A sum of squares for spinless fermions on an open chain of six sites

The c are fermion operators, and n = c†c. There are N particles. Enclose the lowest eigenvalue E₀ of
  (a) H = 4n₁n₂ + 4n₂n₃ + 4n₃n₄ + 4n₄n₅ + 4n₅n₆ − (c†₁c₂ + 3c†₂c₃ + 2c†₃c₄ + 3c†₄c₅ + c†₅c₆ + h.c.); N = 4
  (b) H = −n₁n₂ − n₂n₃ + 3n₃n₄ − n₄n₅ − n₅n₆ − (2c†₁c₂ + 3c†₂c₃ + c†₃c₄ + 3c†₄c₅ + 2c†₅c₆ + h.c.); N = 4

Bounds are rounded outwards (lower ones down, upper ones up). Unless stated otherwise, percentages come from the rounded numbers as printed.

(a) The aim is to write the energy as a constant plus squares A†A, whose means cannot be negative. H is unchanged by complex conjugation and the site permutation (1 6)(2 5)(3 4). Average the ground state over the group that these generate, and write ≃ between operators that then have equal means. Then H ≃ −4c†₁c₂ − 12c†₂c₃ − 4c†₃c₄ + 8n₁n₂ + 8n₂n₃ + 4n₃n₄. Take
  A₁ = c₃ − 2c₄ + 2c₅
    A₁†A₁ = n₃ + 4n₄ + 4n₅ − (2c†₃c₄ − 2c†₃c₅ + 4c†₄c₅ + h.c.) ≃ 4n₂ + 5n₃ − 8c†₂c₃ + 4c†₂c₄ − 4c†₃c₄
  A₂ = c†₃ + 16c†₄ + 4c†₅ − 2n₃c†₄ + n₄c†₃ − 8n₅c†₄
    A₂†A₂ = 273 − 61n₃ − 253n₄ − 208n₅ + 57n₃n₄ + 32n₃n₅ + 192n₄n₅ − 32n₃n₄n₅ − (28c†₃c₄ + 4c†₃c₅ + 32c†₄c₅ − 8n₃c†₄c₅ + 4n₄c†₃c₅ − 16n₅c†₃c₄ + h.c.) ≃ 273 − 208n₂ − 314n₃ − 64c†₂c₃ − 8c†₂c₄ − 56c†₃c₄ + 192n₂n₃ + 32n₂n₄ + 57n₃n₄ + 32n₂c†₃c₄ − 8n₃c†₂c₄ + 16n₄c†₂c₃ − 32n₂n₃n₄
  A₃ = 3c†₁ + c†₂
    A₃†A₃ = 10 − 9n₁ − n₂ − (3c†₁c₂ + h.c.) ≃ 10 − 9n₁ − n₂ − 6c†₁c₂
  A₄ = 2n₃ − 8n₅ + 2c†₄c₃ − 2c†₄c₅ + 5c†₅c₄ (a G condition, as squares of one-body operators are called)
    A₄†A₄ = 8n₃ + 25n₄ + 68n₅ − 4n₃n₄ − 32n₃n₅ − 29n₄n₅ − (4c†₃c₅ + 40c†₄c₅ − 6n₃c†₄c₅ − 4n₄c†₃c₅ + 16n₅c†₃c₄ + h.c.) ≃ 68n₂ + 33n₃ − 80c†₂c₃ − 8c†₂c₄ − 29n₂n₃ − 32n₂n₄ − 4n₃n₄ − 32n₂c†₃c₄ + 8n₃c†₂c₄ + 12n₄c†₂c₃
  A₅ = n₃ − 2c†₃c₂ + n₃n₄
    A₅†A₅ = 4n₂ + n₃ − 4n₂n₃ + 3n₃n₄ − (2c†₂c₃ + 2n₄c†₂c₃ + h.c.) ≃ 4n₂ + n₃ − 4c†₂c₃ − 4n₂n₃ + 3n₃n₄ − 4n₄c†₂c₃
  A₆ = c†₅c†₆ (a Q condition, as squares of pairs c†c† are called)
    A₆†A₆ = 1 − n₅ − n₆ + n₅n₆ ≃ 1 − n₁ − n₂ + n₁n₂
  (Σn − 4) ≃ −4 + 2n₁ + 2n₂ + 2n₃, whose mean is 0
Let W = 4A₁†A₁ + A₂†A₂ + 12A₃†A₃ + A₄†A₄ + 6A₅†A₅ + 144A₆†A₆ + 128(Σn − 4), and compare it with the energy term by term:
operator | coefficient in W | in 18H
c†₁c₂ | 12·(−6) = −72 | −72
c†₂c₃ | 4·(−8) − 64 − 80 + 6·(−4) = −200 | −216
c†₃c₄ | 4·(−4) − 56 = −72 | −72
n₁n₂ | 144 | 144
n₂n₃ | 192 − 29 + 6·(−4) = 139 | 144
n₃n₄ | 57 − 4 + 6·3 = 71 | 72
n₃ | 4·5 − 314 + 33 + 6 + 128·2 = 1 | 0
c†₂c₄ | 4·4 − 8 − 8 = 0 | 0
n₂ | 4·4 − 208 + 12·(−1) + 68 + 6·4 + 144·(−1) + 128·2 = 0 | 0
n₂c†₃c₄ | 32 − 32 = 0 | 0
n₃c†₂c₄ | −8 + 8 = 0 | 0
n₄c†₂c₃ | 16 + 12 + 6·(−4) = 4 | 0
n₂n₄ | 32 − 32 = 0 | 0
n₂n₃n₄ | −32 | 0
n₁ | 12·(−9) + 144·(−1) + 128·2 = 4 | 0
1 | 273 + 12·10 + 144 + 128·(−4) = 25 | 0
So 18H ≃ W − 25 − 4n₁ − n₃ − 16c†₂c₃ + 5n₂n₃ + n₃n₄ − 4n₄c†₂c₃ + 32n₂n₃n₄. As ⟨W⟩ ≥ 0 and products of n's have means in [0, 1] and the other terms in [−½, ½], E₀ ≥ (−25 − 4 − 1 − 8 − 2)/18 = −20/9 ≥ −2.2223.

For an upper bound, take the state (unnormalized; a ket lists its sites' occupations, and its own creation operators stand in the order of those sites):
  |111001⟩ + |110110⟩ + 5|110101⟩ + 3|110011⟩ + |101110⟩ + 6|101101⟩ + 5|101011⟩ + |100111⟩ + |011101⟩ + |011011⟩ on sites 1, 2, 3, 4, 5 and 6, with ⟨c†₁c₂⟩ = ⟨c†₅c₆⟩ = 11/101, ⟨c†₂c₃⟩ = ⟨c†₄c₅⟩ = 46/101, ⟨c†₃c₄⟩ = 10/101, ⟨n₁n₂⟩ = ⟨n₅n₆⟩ = 36/101, ⟨n₂n₃⟩ = ⟨n₄n₅⟩ = 3/101, ⟨n₃n₄⟩ = 38/101
This gives −4·(11/101) − 12·(46/101) − 4·(10/101) = −636/101 from the hopping and 8·(36/101) + 8·(3/101) + 4·(38/101) = 464/101 from the interaction. So ⟨H⟩ = −172/101 ≤ −1.7029.

Hence −2.2223 ≤ E₀ ≤ −1.7029, a gap of 8.2% of the energy that the trial state gains by hopping (6.297). Numerically (uncertified) E₀ ≈ −1.7442, so the lower bound has 92% of the slack. Of the unrounded lower bound's slack in the ground state, in shares rounded to add up, the squares in turn hold 20%, 10%, 23%, 12%, 5%, under 1%, and the leftover terms 30%.

(b) Average as before. Then H ≃ −8c†₁c₂ − 12c†₂c₃ − 2c†₃c₄ − 2n₁n₂ − 2n₂n₃ + 3n₃n₄. Take
  A₁ = 4c₁ − 8c₂ + 11c₃ − 4c₄ + 2n₂c₁
    A₁†A₁ = 16n₁ + 64n₂ + 121n₃ + 16n₄ + 20n₁n₂ − (32c†₁c₂ − 44c†₁c₃ + 16c†₁c₄ + 88c†₂c₃ − 32c†₂c₄ + 44c†₃c₄ − 22n₂c†₁c₃ + 8n₂c†₁c₄ + h.c.) ≃ 16n₁ + 64n₂ + 137n₃ − 64c†₁c₂ + 88c†₁c₃ − 32c†₁c₄ − 176c†₂c₃ + 64c†₂c₄ − 88c†₃c₄ + 20n₁n₂ + 44n₂c†₁c₃ − 16n₂c†₁c₄
  A₂ = 9c†₂ + 9c†₃ + 2c†₄ − 2n₄c†₃
    A₂†A₂ = 166 − 81n₂ − 81n₃ − 36n₄ + 32n₃n₄ − (81c†₂c₃ + 18c†₂c₄ + 14c†₃c₄ − 18n₄c†₂c₃ + h.c.) ≃ 166 − 81n₂ − 117n₃ − 162c†₂c₃ − 36c†₂c₄ − 28c†₃c₄ + 32n₃n₄ + 36n₄c†₂c₃
  A₃ = c†₃ − 3c†₄ − 11c†₅ − 9c†₆ − 4n₅c†₆
    A₃†A₃ = 212 − n₃ − 9n₄ − 33n₅ − 81n₆ − 88n₅n₆ + (3c†₃c₄ + 11c†₃c₅ + 9c†₃c₆ − 33c†₄c₅ − 27c†₄c₆ − 143c†₅c₆ + 4n₅c†₃c₆ − 12n₅c†₄c₆ + h.c.) ≃ 212 − 81n₁ − 33n₂ − 10n₃ − 286c†₁c₂ − 54c†₁c₃ + 18c†₁c₄ − 66c†₂c₃ + 22c†₂c₄ + 6c†₃c₄ − 88n₁n₂ − 24n₂c†₁c₃ + 8n₂c†₁c₄
  A₄ = 3n₃ − 3c†₃c₂ − 3n₂n₃ + 2n₃n₄
    A₄†A₄ = 9n₂ + 9n₃ − 18n₂n₃ + 16n₃n₄ − 12n₂n₃n₄ − (9c†₂c₃ + 6n₄c†₂c₃ + h.c.) ≃ 9n₂ + 9n₃ − 18c†₂c₃ − 18n₂n₃ + 16n₃n₄ − 12n₄c†₂c₃ − 12n₂n₃n₄
  (Σn − 4) ≃ −4 + 2n₁ + 2n₂ + 2n₃, whose mean is 0
Let W = A₁†A₁ + 3A₂†A₂ + 2A₃†A₃ + 9A₄†A₄ + 82(Σn − 4):
operator | in W | in 80H
c†₁c₂ | −64 + 2·(−286) = −636 | −640
c†₂c₃ | −176 + 3·(−162) + 2·(−66) + 9·(−18) = −956 | −960
c†₃c₄ | −88 + 3·(−28) + 2·6 = −160 | −160
n₁n₂ | 20 + 2·(−88) = −156 | −160
n₂n₃ | 9·(−18) = −162 | −160
n₃n₄ | 3·32 + 9·16 = 240 | 240
n₁ | 16 + 2·(−81) + 82·2 = 18 | 0
c†₁c₃ | 88 + 2·(−54) = −20 | 0
c†₁c₄ | −32 + 2·18 = 4 | 0
n₂ | 64 + 3·(−81) + 2·(−33) + 9·9 + 82·2 = 0 | 0
c†₂c₄ | 64 + 3·(−36) + 2·22 = 0 | 0
n₃ | 137 + 3·(−117) + 2·(−10) + 9·9 + 82·2 = 11 | 0
n₂c†₁c₃ | 44 + 2·(−24) = −4 | 0
n₂c†₁c₄ | −16 + 2·8 = 0 | 0
n₄c†₂c₃ | 3·36 + 9·(−12) = 0 | 0
n₂n₃n₄ | 9·(−12) = −108 | 0
1 | 3·166 + 2·212 + 82·(−4) = 594 | 0
So 80H ≃ W − 594 − 18n₁ − 11n₃ − 4c†₁c₂ + 20c†₁c₃ − 4c†₁c₄ − 4c†₂c₃ − 4n₁n₂ + 2n₂n₃ + 4n₂c†₁c₃ + 108n₂n₃n₄. Thus E₀ ≥ (−594 − 18 − 11 − 2 − 10 − 2 − 2 − 4 − 2)/80 = −129/16 = −8.0625.

For an upper bound, take the state:
  |111010⟩ + |111001⟩ + 3|110110⟩ + 6|110101⟩ + 6|110011⟩ + 2|101110⟩ + 4|101101⟩ + 6|101011⟩ + |100111⟩ + 2|011101⟩ + 3|011011⟩ + |010111⟩ on sites 1, 2, 3, 4, 5 and 6, with ⟨c†₁c₂⟩ = ⟨c†₅c₆⟩ = 27/154, ⟨c†₂c₃⟩ = ⟨c†₄c₅⟩ = 3/7, ⟨c†₃c₄⟩ = 9/77, ⟨n₁n₂⟩ = ⟨n₅n₆⟩ = 83/154, ⟨n₂n₃⟩ = ⟨n₄n₅⟩ = 15/154, ⟨n₃n₄⟩ = 12/77
This gives −8·(27/154) − 12·(3/7) − 2·(9/77) = −522/77 from the hopping and −2·(83/154) − 2·(15/154) + 3·(12/77) = −62/77 from the interaction. So ⟨H⟩ = −584/77 ≤ −7.5844.

Hence −8.0625 ≤ E₀ ≤ −7.5844, a gap of 7.1% of the energy that the trial state gains by hopping (6.779). Numerically E₀ ≈ −7.6817, so the lower bound has 80% of the slack. The squares hold 10%, 1%, 3%, 6%, and the leftover terms 80%.